Casimir inequalities for a spin-(½, 3/2) Heisenberg strip with two sites, one pentagon and one hexagon per cell

Each cell n ∈ ℤ has spins aₙ and bₙ of lengths ½ and 3/2 (ħ = 1), and

H = Σₙ [aₙ·bₙ + bₙ·aₙ₊₁ + aₙ·aₙ₊₂].

Bound the ground-state energy per cell, e, in exact rationals by adding angular momenta.

Bounds and percentage ranges are rounded outwards (lower ends down, upper ends up), but a fraction's decimal after ≈ is rounded to the nearest. The gap and percentages come from the printed bounds.

Averaged over n, let x = ⟨aₙ·bₙ + bₙ·aₙ₊₁⟩/2 and y = ⟨aₙ·aₙ₊₂⟩, so that e = 2x + y. A block here is two groups of spins, with one coupling inside each and one between them. The pairs in a group of total length A add up to [A(A + 1) − Σs(s + 1)]/2, and groups of lengths A ≥ B have a scalar product in [−B(A + 1), AB]. A block's lowest level, averaged over its images under the lattice's symmetries, is a linear inequality on the means, and a linear program combines these.

Single bonds give x ≥ −5/4 and y ≥ −3/4, so e ≥ −5/2 − 3/4 = −13/4 = −3.25.

Blocks of three spins:
- a₂·(b₁ + b₂) ≥ −½×(3 + 1), so x ≥ −1 (the last optimum had −5/4).
- a₁·(b₁ + a₃) ≥ −½×(2 + 1), so x + y ≥ −3/2 (was −2).
Then e = x + (x + y) ≥ −1 − 3/2 = −5/2 = −2.5. An optimal point is x = −1, y = −1/2.

Blocks of four spins:
- a₃·(a₁ + b₂ + b₃) ≥ −½×(7/2 + 1), so 2x + y ≥ −9/4 (was −5/2).
Then e = (2x + y) ≥ −9/4 = −2.25. An optimal point is x = −11/12, y = −5/12. Such blocks of five or six gain nothing in x and y alone.

Bring in the uncoupled p = ⟨bₙ·bₙ₊₁⟩, q = ⟨aₙ·bₙ₊₁ + bₙ·aₙ₊₂⟩/2 and r = ⟨aₙ·bₙ₊₂ + bₙ·aₙ₊₃⟩/2, which must cancel in the end:
- a₃·(a₁ + b₂ + b₃ + a₅) ≥ −½×(4 + 1), so x + y ≥ −5/4 (was −4/3).
- With a₁ + b₂ + b₃ of length ½, 3/2, 5/2 or 7/2, 7 a₃·(a₁ + b₂ + b₃) + a₁·b₂ + a₁·b₃ + b₂·b₃ is at least −21/4 − 15/4 = −9, −35/4 − 9/4 = −11, −49/4 + 1/4 = −12 or −63/4 + 15/4 = −12, so 14x + 7y + p + q + r ≥ −12.
- With a₁ + b₁ of length 1 or 2, −4 b₂·(a₁ + b₁) + 3 a₁·b₁ is at least −6 − 15/4 = −39/4 or −12 + 9/4 = −39/4, so 3x − 4p − 4q ≥ −39/4.
- a₁·b₃ ≤ ½×3/2, so r ≤ 3/4.
Then e = (3/31)(x + y) + (4/31)(14x + 7y + p + q + r) + (1/31)(3x − 4p − 4q) − (4/31)r ≥ −15/124 − 48/31 − 39/124 − 3/31 = −129/62 ≈ −2.0806. An optimal point is x = −103/124, y = −13/31, p = 49/31, q = 29/124, r = 3/4.

Bring in the uncoupled t = ⟨aₙ·aₙ₊₄⟩, which must cancel in the end:
- With a₁ + b₁ and b₂ + a₃ of lengths (1, 1), (1, 2), (2, 1) or (2, 2), −2 (a₁ + b₁)·(b₂ + a₃) + a₁·b₁ + 2 b₂·a₃ is at least −2 − 5/4 − 5/2 = −23/4, −4 − 5/4 + 3/2 = −15/4, −4 + 3/4 − 5/2 = −23/4 or −8 + 3/4 + 3/2 = −23/4, so 3x − 2y − 2p − 4q ≥ −23/4.
- With a₁ + b₂ + b₃ + a₅ of length 0, 1, 2, 3 or 4, 8 a₃·(a₁ + b₂ + b₃ + a₅) + a₁·b₂ + a₁·b₃ + a₁·a₅ + b₂·b₃ + b₂·a₅ + b₃·a₅ is at least −9/2, −23/2, −27/2, −29/2 or −29/2, so 16x + 16y + p + 2q + 2r + t ≥ −29/2.
- With b₁ + b₂ of length 0, 1, 2 or 3, 6 a₂·(b₁ + b₂) + b₁·b₂ is at least 0 − 15/4 = −15/4, −6 − 11/4 = −35/4, −9 − 3/4 = −39/4 or −12 + 9/4 = −39/4, so 12x + p ≥ −39/4.
- With a₁ + b₂ and b₃ + a₅ of lengths (1, 1), (1, 2), (2, 1) or (2, 2), −2 (a₁ + b₂)·(b₃ + a₅) + a₁·b₂ + 2 b₃·a₅ is at least −2 − 5/4 − 5/2 = −23/4, −4 − 5/4 + 3/2 = −15/4, −4 + 3/4 − 5/2 = −23/4 or −8 + 3/4 + 3/2 = −23/4, so −2p + 3q − 4r − 2t ≥ −23/4.
- With a₁ + b₂ of length 1 or 2, −4 a₅·(a₁ + b₂) + a₁·b₂ is at least −2 − 5/4 = −13/4 or −4 + 3/4 = −13/4, so q − 4r − 4t ≥ −13/4.
Then e = (31/632)(3x − 2y − 2p − 4q) + (347/5056)(16x + 16y + p + 2q + 2r + t) + (159/2528)(12x + p) + (169/10112)(−2p + 3q − 4r − 2t) + (89/10112)(q − 4r − 4t) − (89/2528)r ≥ −713/2528 − 10063/10112 − 6201/10112 − 3887/40448 − 1157/40448 − 267/10112 = −5161/2528 ≈ −2.0415. An optimal point is x = −1179/1264, y = −445/2528, p = 114/79, q = 33/316, r = 3/4, t = 7/79.

All two-group blocks of up to six among nine consecutive spins (ordered a₁, b₁, a₂, …), with 12 unknowns, give e ≥ −2.0181 from 9 inequalities, a separate certificate that is not printed. The uncoupled p, q, r and t were picked with hindsight, by trying subsets of the means in this program's certificate.

From above, take products of blocks in which two groups at full length are coupled to their least total spin. The projection theorem gives the moments, and a bond between blocks has their product. Periods of 1, 2, 3 and 4 cells were searched.
- Single spins, repeated every cell: point a₁ up and b₁ down. Then x = −3/4 and y = 1/4, so e ≤ −5/4 = −1.25.
- Pairs, repeated every cell: couple b₁ with a₁ to total spin 1, pointing up, so that ⟨a₁·b₁⟩ = −5/4, ⟨bᶻ₁⟩ = 5/4 and ⟨aᶻ₁⟩ = −1/4. Then x = (−5/4 − 5/16)/2 = −25/32 and y = 1/16, so e ≤ −3/2 = −1.5.
- Up to five spins, repeated every two cells: couple b₁ + b₂ (spin 3) with a₁ + a₂ (spin 1) to total spin 2, pointing up, so that, for example, ⟨a₁·b₁⟩ = −1, ⟨bᶻ₁⟩ = 4/3 and ⟨aᶻ₁⟩ = −1/3. Then x = (−3×1 − 4/9)/4 = −31/36 and y = 1/9, so e ≤ −29/18 ≈ −1.6111.

Numerically, locally translation-invariant density matrices on 8 spins certify e ≥ −1.916 (2 s for the best cluster tried), and a matrix-product state of bond dimension 32 certifies e ≤ −1.884 (1 s). The gap between the rational bounds −2.0181 (from all two-group blocks) and −29/18 is 0.407, about 22% of |e| ≈ 1.884. By the numerical bounds, the rational lower bound's own error is 25 to 33% of that gap.

The matrix-product state has x = −0.919, y = −0.047, p = 1.445, q = −0.160, r = 0.244 and t = −0.109 (uncertified). Its excess over −5161/2528 is the sum of each inequality's slack times its multiplier:

inequality | slack | multiplier | product
3x − 2y − 2p − 4q ≥ −23/4 | 0.837 | 31/632 | 0.041
16x + 16y + p + 2q + 2r + t ≥ −29/2 | 0.548 | 347/5056 | 0.038
12x + p ≥ −39/4 | 0.167 | 159/2528 | 0.011
−2p + 3q − 4r − 2t ≥ −23/4 | 1.622 | 169/10112 | 0.027
q − 4r − 4t ≥ −13/4 | 2.550 | 89/10112 | 0.022
r ≤ 3/4 | 0.506 | 89/2528 | 0.018

These products, from the rounded means, add up to 0.157.

With coupling J on the y bonds, e = 2x + Jy. Keep to coupled pairs. Other blocks then matter too:
- a₃·(a₁ + a₅) ≥ −½×(1 + 1), so y ≥ −1/2.

J | optimal x, y | e ≥
0 to 2 | −1, −1/4 | −2 − (1/4)J
2 to 4 | −3/4, −1/2 | −3/2 − (1/2)J